Exactly solvable pieces for the spin-3/2 Heisenberg model on a bond-depleted checkerboard lattice, J = (1/3, 1)

Spins 3/2 sit on an infinite checkerboard lattice with 1/2 of its bonds removed. Its 2D cell has four sites (A, B1, B2, C), and B1(1,0) is B1 shifted by (1,0) cells. Each cell's six bonds form two symmetry classes:
class 1, J₁ = 1/3: A–B1, A–B1(1,0), A–B2, A–B2(1,0) (making one-dimensional strands)
class 2, J₂ = 1: A–C, A–C(0,1) (making chains)
H = Σ J Sᵢ·Sⱼ counts each bond once, with ħ = 1. Bound the ground-state energy per site, e.

Decimal bounds are rounded outwards (lower ones down, upper ones up). Gaps and percentages come from the printed numbers.

Let cₖ be the mean of ⟨S·S⟩ over class k. The classes have 1 and 1/2 bonds per site, so e = (1/3)c₁ + (1/2)c₂. An operator inequality on a small piece, averaged over its symmetry copies, constrains c₁ and c₂ in any state. Minimizing e under such constraints gives a lower bound. A piece's sites are numbered as listed, and a sum of spins shares its letter with its quantum number.

Single bonds allow −15/4 ≤ c₁, c₂ ≤ 9/4, so e ≥ −25/8, with the optimum c = (−15/4, −15/4).

Stars.
(a) On the three-arm star {A, B1, C, C(0,1)}, K = S₂+S₃+S₄ and T = S₁+K give S₁·K = (1/2)T(T+1) − (1/2)K(K+1) − 15/8, with minimum −33/4 at (K, T) = (9/2, 3) (next −27/4 at (7/2, 2), then −21/4 at (5/2, 1)). Its bonds 1–2 (class 1) and 1–3, 1–4 (class 2) give c₁ + 2c₂ ≥ −33/4, which the last optimum's −45/4 violates.
(b) On the four-arm star {A, B1, B2, C, C(0,1)}, K = S₂+S₃+S₄+S₅ and T = S₁+K give S₁·K = (1/2)T(T+1) − (1/2)K(K+1) − 15/8, with minimum −21/2 at (K, T) = (6, 9/2) (next −9 at (5, 7/2), then −15/2 at (4, 5/2)). Its bonds 1–2, 1–3 (class 1) and 1–4, 1–5 (class 2) give 2c₁ + 2c₂ ≥ −21/2, which the last optimum's −15 violates.
By (a) and (b), e = (1/6)(c₁ + 2c₂) + (1/12)(2c₁ + 2c₂) ≥ −11/8 − 7/8 = −9/4, now at c = (−9/4, −3).

Complete multipartite pieces.
(c) On the square {A, A(1,0), B1(1,0), B2(1,0)} (opposite corners first), K = S₁+S₂, L = S₃+S₄ and T = K+L give K·L = (1/2)T(T+1) − (1/2)L(L+1) − (1/2)K(K+1), with minimum −12 at (K, L, T) = (3, 3, 0) (next −11 at (3, 3, 1)). Its four bonds of class 1 give 4c₁ ≥ −12, which the last optimum's −9 satisfies.
They gain nothing, as c = (−9/4, −3) still satisfies the one inequality kept for these pieces.

Trial states give upper bounds.
Put B1, B2 and C down and A up in every cell. Then 4 of 4 and 2 of 2 bonds are antiparallel, so c = (−9/4, −9/4) and e ≤ −15/8 = −1.875.
On each antiparallel bond, with i up and j down, now apply exp(−2iθ SˣᵢSʸⱼ), and write s = sin θ, u = cos θ. These gates commute, and a partner of spin S shortens a site's mean spin by u^(2S). Summing 2S over a site's partners gives m = 18 (A) and 6 (B1, B2, C). With g = uᵐ⁻¹, a gated bond's ⟨S·S⟩ is multiplied by gᵢgⱼ + s(gᵢ + gⱼ):
  c₁ = −(9/4)u²² − (9/4)su⁵ − (9/4)su¹⁷
  c₂ = −(9/4)u²² − (9/4)su⁵ − (9/4)su¹⁷
At s = 0.09, c ≈ (−2.4448, −2.4448) and e ≤ −2.0373.

Each row keeps the pieces above it, except in the last column. Gaps run from the exact fractions above to the −2.0373 of the gated state, relative to its magnitude.
pieces added | inequalities kept for these pieces (the strongest for each left side) | e ≥ | gap | e ≥ from these and single bonds
single bonds | 4 | −3.1250 | 53% | −3.1250
stars | 6 | −2.2500 | 10% | −2.2500
complete multipartite pieces | 1 | −2.2500 | 10% | −2.8750
The last column also rests on:
  for complete multipartite pieces, e = (1/2)c₂ + (1/12)(4c₁) ≥ −15/8 − 1 = −23/8
Of the inequalities kept in all rows together, four aren't printed above, as no bound in the table needs them.

So −2.2500 ≤ e ≤ −2.0373. The gated state leaves slack 0.9156 in (a) and 0.7208 in (b). Multiplied by 1/6 and 1/12, that is 72% and 28% of the gap of 0.2127. With e ≤ −2.0373, the inequalities above force −3.000 ≤ c₁ ≤ −0.486; c₂ ≤ −2.074.

Varying J₁ alone also uses:
  2c₂ ≥ −6, from equal weights on the two-arm star {A, C, C(0,1)}
  4c₁ ≥ −21/2, from equal weights on the four-arm star {A, B1, B2, B1(1,0), B2(1,0)}
  4c₁ + 2c₂ ≥ −15, from equal weights on the six-arm star {A, B1, B2, C, B1(1,0), B2(1,0), C(0,1)}
The bound is then a broken line:
J₁ | optimal c | e ≥
0 to 1 | (−9/4, −3) | −3/2 − (9/4)J₁
1 to 2 | (−21/8, −9/4) | −9/8 − (21/8)J₁